Low levels of an ion with a frozen exponential core, bounded by tangent power laws

In the continuum in three dimensions, H = −½∇² + V(r) in atomic units, with V(r) = −6/r − 2(1/r + 1)e^(−2r). A level (n,ℓ) has n radial nodes and angular momentum ℓ. Bound (0,0), (0,1), (1,0), (0,2), (0,3), (1,2), (0,4), (1,3) and (3,0), with errors relative to each level's binding energy.

Bounds are rounded outwards (lower ones down, upper ones up). Errors and gaps come from the printed numbers.

Here V′ = 6/r² + (2/r² + 4/r + 4)e^(−2r) is positive, and V″ = (−4/r³ − 8/r² − 8/r − 8)e^(−2r) − 12/r³. If V is a convex function of h(r), each tangent c + a h lies below V and bounds every level from below, by min–max. Concavity gives upper bounds. Any contact radius t is valid. The tables round the best t, and give the tangent's a and c, the level in the potential a h, and the bound that results. Errors are measured from the middle of the node count's intervals, in the last table.

For h = −1/r, rV″ + 2V′ = −8r e^(−2r) is negative, so V is concave in h. Then a = 6 + (2 + 4t + 4t²)e^(−2t) and c = (2 + 4t)e^(−2t). The Coulomb levels give E ≤ c − 0.5a²/N², with N = n + ℓ + 1. This is best where t³V′ = 6t + (2t + 4t² + 4t³)e^(−2t) equals N².
level | N | t | a | c | level of a h | upper | error
(0,0) | 1 | 0.125 | 7.99568 | 1.9470 | −31.9654 | −30.018 | 0.096%
(0,1) | 2 | 0.51 | 7.8320 | 1.4568 | −7.6675 | −6.210 | 1.4%
(1,0) | 2 | 0.51 | 7.83197 | 1.457 | −7.667 | −6.21 | 2.7%
(0,2) | 3 | 1.27 | 7.0672 | 0.5584 | −2.7747 | −2.216 | 3.5%
(0,3) | 4 | 2.6 | 6.2176 | 0.0684 | −1.2081 | −1.139 | 2.0%
(1,2) | 4 | 2.6 | 6.2176 | 0.0684 | −1.2081 | −1.139 | 7.0%
(0,4) | 5 | 4.2 | 6.0201 | 0.00423 | −0.72483 | −0.7206 | 0.45%
(1,3) | 5 | 4.2 | 6.020 | 0.0042 | −0.7248 | −0.720 | 2.7%
(3,0) | 4 | 2.6 | 6.2176 | 0.0684 | −1.2081 | −1.13 | 13%

For h = −1/r^(3/2), rV″ + 5V′/2 = 3/r² + (1/r² + 2/r + 2 − 8r)e^(−2r) is positive, so V is convex in h. Then a = 4√t + 4√t (1 + 2t + 2t²)e^(−2t)/3 and c = 2(−1 + t + 4t²)e^(−2t)/(3t) − 2/t. By scaling, E ≥ c + 0.5ε(2a)⁴, where ε is a node-count bound for −∇² − 1/r^(3/2).
level | ε | t | a | c | level of a h | lower | error
(0,0) | −0.29863 | 0.088 | 1.582 | −28.32 | −14.96 | −43.3 | 44%
(0,1) | −0.0026538 | 0.43 | 3.448 | −4.540 | −3.001 | −7.55 | 20%
(1,0) | −0.011156 | 0.27 | 2.75909 | −8.0382 | −5.1720 | −13.22 | 107%
(0,2) | −0.00019705 | 1.12 | 5.097 | −1.460 | −1.064 | −2.53 | 10%
(0,3) | −0.000032362 | 2.4 | 6.491 | −0.7775 | −0.4596 | −1.238 | 6.5%
(1,2) | −0.000055882 | 1.89 | 5.998 | −0.936 | −0.579 | −1.52 | 24%
(0,4) | −0.0000080925 | 3.9 | 7.9417 | −0.5084 | −0.2575 | −0.766 | 5.8%
(1,3) | −0.000012278 | 3.4 | 7.4603 | −0.5776 | −0.3043 | −0.882 | 19%
(3,0) | −0.00030303 | 0.95 | 4.813 | −1.732 | −1.301 | −3.04 | 134%

From below, V ≥ −8/r gives E ≥ −32/N²: −32.0 for (0,0), −8.00 for (0,1), −8.00 for (1,0), −3.56 for (0,2), −2.00 for (0,3), −2.00 for (1,2), −1.280 for (0,4), −1.280 for (1,3) and −2.00 for (3,0).

A validated node count gives the true levels. They are shown with the gap between the best bounds above, the uncertified mean radius, and the local power 1 + rV″/V′ there:
level | E between | envelope gap | ⟨r⟩ | power
(0,0) | −30.0468 and −30.0467 | 6.6% | 0.188 | −1.00
(0,1) | −6.3001 and −6.3000 | 21% | 0.645 | −1.08
(1,0) | −6.3824 and −6.3823 | 28% | 0.772 | −1.10
(0,2) | −2.2955 and −2.2954 | 14% | 1.49 | −1.20
(0,3) | −1.1627 and −1.1626 | 8.5% | 2.84 | −1.10
(1,2) | −1.2249 and −1.2248 | 31% | 3.19 | −1.07
(0,4) | −0.72387 and −0.72386 | 6.3% | 4.53 | −1.01
(1,3) | −0.7401 and −0.7400 | 22% | 5.07 | −1.01
(3,0) | −1.302 and −1.301 | 67% | 3.48 | −1.05

Of the eight steps between these levels in order of energy, the envelopes prove (0,0) < (1,0), (0,1) < (0,2), (0,2) < (3,0) and (0,3) < (1,3). Concavity in −1/r itself (Baumgartner–Grosse–Martin) puts (1,0) below (0,1), (1,2) below (0,3) and (1,3) below (0,4), in fact by 0.082, 0.062 and 0.016.